Free energy of a spin-1/2 Heisenberg cluster of seven sites

Quantum spins a, b, c, d, e, f, g of size 1/2 have H = ΣJ S·S′ = a·b + a·c + b·c + b·g + c·d + c·e + c·f + d·e + e·f + e·g. With ħ and Boltzmann's constant 1, bound F = −T ln Z at T = 1.

Bounds are rounded outwards (lower ones down, upper ones up), and the gaps between them come from the printed numbers.

There are 2⁷ = 128 states. With X = S(S + 1) = 3/4, the means mₙ of Hⁿ over them are m₁ = 0, m₂ = ΣJ²XX′/3 = (10×(3/4)²)/3 = 15/8 and, with three triangles, abc, cde and cef, m₃ = (2/3)ΣΠ(JX) − ΣJ³XX′/6 = (2/3)(3×27/64) − (45/8)/6 = −3/32. Exact integer traces give the next ones as 63/8, −195/128, 10941/256, −8799/512.

Adding angular momenta, (a·b + a·c + b·c) ≥ −3/4, g·(b + e) ≥ −1, d·(c + e) ≥ −1 and (c·e + c·f + e·f) ≥ −3/4, so H ≥ −7/2. Parallel spins give the ceiling 5/2.

Z/128 is the mean over the spectrum of φ(x) = exp(−x), whose derivatives alternate in sign. A Gauss, Radau or Lobatto rule replaces the spectrum by a few weighted nodes with the same first K moments. It fixes none, one or both of those two ends as nodes, and the others are the roots of an orthogonal polynomial. By Hermite's remainder it overestimates Z if it has a node at −7/2, and otherwise underestimates it.
K = 2: Radau gives (15/113) φ(−7/2) + (98/113) φ(15/28) ≈ 4.3959 + 0.5076, so F ≥ −6.442.
   Radau gives (10/13) φ(−3/4) + (3/13) φ(5/2) ≈ 1.6285 + 0.0189, so F ≤ −5.351.
K = 3: Lobatto gives (45/713) φ(−7/2) + 0.7688 φ(−57/220) + (102/607) φ(5/2) ≈ 2.090 + 0.996 + 0.014, so F ≥ −5.984.
   Gauss, from the roots of 40x² + 2x − 75, gives 0.49087 φ((−1 − √3001)/40) + 0.5091 φ((−1 + √3001)/40) ≈ 1.9797 + 0.1327, so F ≤ −5.599.
K = 4: Radau, from the roots of 6528x² − 4876x − 9453, gives 0.031822 φ(−7/2) + 0.58338 φ(−0.88651) + 0.384799 φ(1.63345) ≈ 1.05380 + 1.41566 + 0.07513, so F ≥ −5.786.
   Radau, from the roots of 2880x² + 3860x − 2613, gives 0.308139 φ(−1.83478) + 0.58055 φ(0.49450) + 0.1113 φ(5/2) ≈ 1.9301 + 0.3541 + 0.0091, so F ≤ −5.682.
K = 5: Lobatto, from the roots of 38314x² + 23172x − 42063, gives 0.01665 φ(−7/2) + 0.4024 φ(−1.393) + 0.4869 φ(0.7882) + 0.09404 φ(5/2) ≈ 0.551 + 1.620 + 0.221 + 0.008, so F ≥ −5.728.
   Gauss, from the roots of 29728x³ + 6512x² − 124532x − 9423, gives 0.20556 φ(−2.1224) + 0.55288 φ(−0.07547) + 0.24156 φ(1.979) ≈ 1.717 + 0.596 + 0.033, so F ≤ −5.704.
K = 6: Radau, from the roots of x³ − 0.63692x² − 3.5497x + 0.92254, gives 0.009789 φ(−7/2) + 0.2898 φ(−1.727) + 0.5079 φ(0.2530) + 0.1925 φ(2.111) ≈ 0.324 + 1.630 + 0.394 + 0.023, so F ≥ −5.716.
   Radau, from the roots of x³ + 1.7922x² − 2.0806x − 1.7443, gives 0.13326 φ(−2.3606) + 0.4511 φ(−0.6212) + 0.3391 φ(1.190) + 0.07658 φ(5/2) ≈ 1.412 + 0.840 + 0.103 + 0.006, so F ≤ −5.711.

Twenty traces took <0.01 s. Gaps are relative to −T ln 128 − F, which is 0.861 at the last row's midpoint.
K | F ≥ | F ≤ | gap
6 | −5.7159 | −5.7111 | 0.56%
7 | −5.71296 | −5.71221 | 0.087%
8 | −5.71267 | −5.71253 | 0.016%
9 | −5.712580 | −5.712564 | 0.0019%
10 | −5.7125731 | −5.7125709 | 0.00026%
11 | −5.71257150 | −5.71257132 | 2.1×10⁻⁵%
For the lower bound at K = 6, the bond-by-bond floor −15/2 gives −5.7389, and the floor −3.00 from a certified diagonalization gives −5.7144.

The susceptibility has χT = tr M²e^(−H/T)/Z, with M = ΣSᶻ. The same rules bound that trace, on the spectrum weighted by M², and it is divided by the opposite bound on Z. The mean of M² over all states is ΣX/3 = 7/4, that of M²H is (2/9)ΣJXX′ = 5/4, and higher powers of H give 131/32, 763/128, 1207/64, 16515/512. With K = 12:
T | F ≥ | F ≤ | χT ≥ | χT ≤
4 | −19.642 | −19.641 | 1.464 | 1.465
2 | −10.164 | −10.163 | 1.236 | 1.237
1 | −5.713 | −5.712 | 0.925 | 0.926
1/2 | −3.858 | −3.857 | 0.623 | 0.624
1/4 | −3.242 | −3.236 | 0.36 | 0.39